The Neumann gap of a polyomino of 23 squares

· · A B · · ·
· · C D · · ·
· · E F G H I
· J K L M · ·
N O P Q R S ·
T U · · V W ·

With ∂ψ/∂n = 0 on the boundary of these 23 unit squares, the continuum −∇² has λ₁ = 0. Bound λ₂. Where is its eigenfunction steepest?

Bounds are rounded outwards (lower ones down, upper ones up). Widths come from the printed bounds.

Let m be the mean of ψ on a square. Over adjacent pairs, Σ(m − m′)² ≤ ∫|∇ψ|², and the variance within the squares is at most ∫|∇ψ|²/π². Adding the variances between and within them gives 1/λ₂ ≤ 1/a + 1/π², where a is the gap of the squares' graph Laplacian.

Dropping AC, CE, EK, GM, OP, PQ, QR, TU and VW leaves a tree. Join every pair of squares by its path. By Cauchy–Schwarz, 23/a is at most the largest total length of the paths through one link.

link | smaller side | sizes | each side's summed distances to it | total length
FL | ABCDEFGHI | 9, 14 | 15, 35 | 9×14 + 14×15 + 9×35 = 651
KL | JKNOPTU | 7, 16 | 14, 38 | 7×16 + 16×14 + 7×38 = 602
JK | JNOTU | 5, 18 | 8, 55 | 5×18 + 18×8 + 5×55 = 509
LM | MRSVW | 5, 18 | 8, 46 | 5×18 + 18×8 + 5×46 = 464
JO | NOTU | 4, 19 | 4, 73 | 4×19 + 19×4 + 4×73 = 444
MR | RSVW | 4, 19 | 4, 64 | 4×19 + 19×4 + 4×64 = 408
DF | ABCD | 4, 19 | 4, 56 | 4×19 + 19×4 + 4×56 = 376
FG | GHI | 3, 20 | 3, 58 | 3×20 + 20×3 + 3×58 = 294
NO | NT | 2, 21 | 1, 93 | 2×21 + 21×1 + 2×93 = 249
RS | SW | 2, 21 | 1, 84 | 2×21 + 21×1 + 2×84 = 231
GH | HI | 2, 21 | 1, 78 | 2×21 + 21×1 + 2×78 = 219
BD | AB | 2, 21 | 1, 76 | 2×21 + 21×1 + 2×76 = 215
NT | T | 1, 22 | 0, 114 | 22 + 114 = 136
SW | W | 1, 22 | 0, 105 | 22 + 105 = 127
HI | I | 1, 22 | 0, 99 | 22 + 99 = 121
AB | A | 1, 22 | 0, 97 | 22 + 97 = 119
OU | U | 1, 22 | 0, 95 | 22 + 95 = 117
RV | V | 1, 22 | 0, 86 | 22 + 86 = 108
CD | C | 1, 22 | 0, 78 | 22 + 78 = 100
KP | P | 1, 22 | 0, 67 | 22 + 67 = 89
EF | E | 1, 22 | 0, 63 | 22 + 63 = 85
LQ | Q | 1, 22 | 0, 58 | 22 + 58 = 80

So a ≥ 23/651 and λ₂ ≥ 0.0352. The full Laplacian has the diagonal (2, 2, 3, 3, 3, 4, 3, 2, 1, 2, 4, 4, 3, 2, 4, 3, 3, 4, 2, 2, 2, 2, 2). With 0.172 taken off it, the pivots are 1.83, 1.28, 2.05, 1.05, 1.88, 1.41, 2.12, 1.36, 0.090, 1.83, 1.41, −2.38, 8.78, 1.83, 2.69, 2.26, 2.54, 3.48, 1.54, 1.15, 0.026, 1.38, 0.019. Only L's is negative, so a > 0.172 and λ₂ ≥ 0.169. From above, try a bilinear ψ with these corner values:

  ·   ·  −7  −7  −7   ·   ·   ·
  ·   ·  −6  −6  −7   ·   ·   ·
  ·   ·  −3  −4  −6 −11 −15 −17
  ·  11   5  −1  −5  −9 −15 −17
 21  16  10   3  −3  −6  −7   ·
 21  20  15   4  −4  −6  −7   ·
 22  21  20   ·  −6  −7  −7   ·

Summed from A to W, ∫|∇ψ|² = (6 + 4 + 40 + 28 + 280 + 82 + 136 + 160 + 24 + 366 + 376 + 208 + 112 + 94 + 304 + 556 + 298 + 40 + 6 + 12 + 124 + 28 + 4)/6 = 548, ∫ψ² = (1524 + 1642 + 832 + 1204 + 154 + 616 + 2230 + 5704 + 9228 + 4152 + 838 + 184 + 1246 + 13732 + 8524 + 2578 + 148 + 832 + 1524 + 15882 + 13054 + 1204 + 1642)/36 = 14779/6 and ∫ψ = 7/4. Without its mean, ψ gives λ₂ ≤ 0.223. On triangles of diameter h, Crouzeix–Raviart elements with Liu's correction, and conforming linear ones, give these lower and upper bounds:

h | edges | lower | upper | width/upper | time
1 | 153 | 0.184 | 0.223 | 17% | 10 ms
1/2 | 582 | 0.194 | 0.210 | 7.6% | 30 ms
1/4 | 2268 | 0.1989 | 0.2046 | 2.8% | 50 ms
1/8 | 8952 | 0.2005 | 0.2028 | 1.1% | 0.4 s (also bounding λ₃ to λ₆)

As the last mesh also gives λ₃ ≥ 0.253, the level is simple. An accurate trial state spends these percentages of its kinetic energy in each square, uncertified:

 ·  · <1 <1  ·  ·  ·
 ·  ·  2  1  ·  ·  ·
 ·  ·  7  3  5  4  1
 ·  9 12  6  3  ·  ·
 3 13 15  8  2 <1  ·
 1  4  ·  ·  1 <1  ·

K, O and P take 40% of it, on 13% of the area.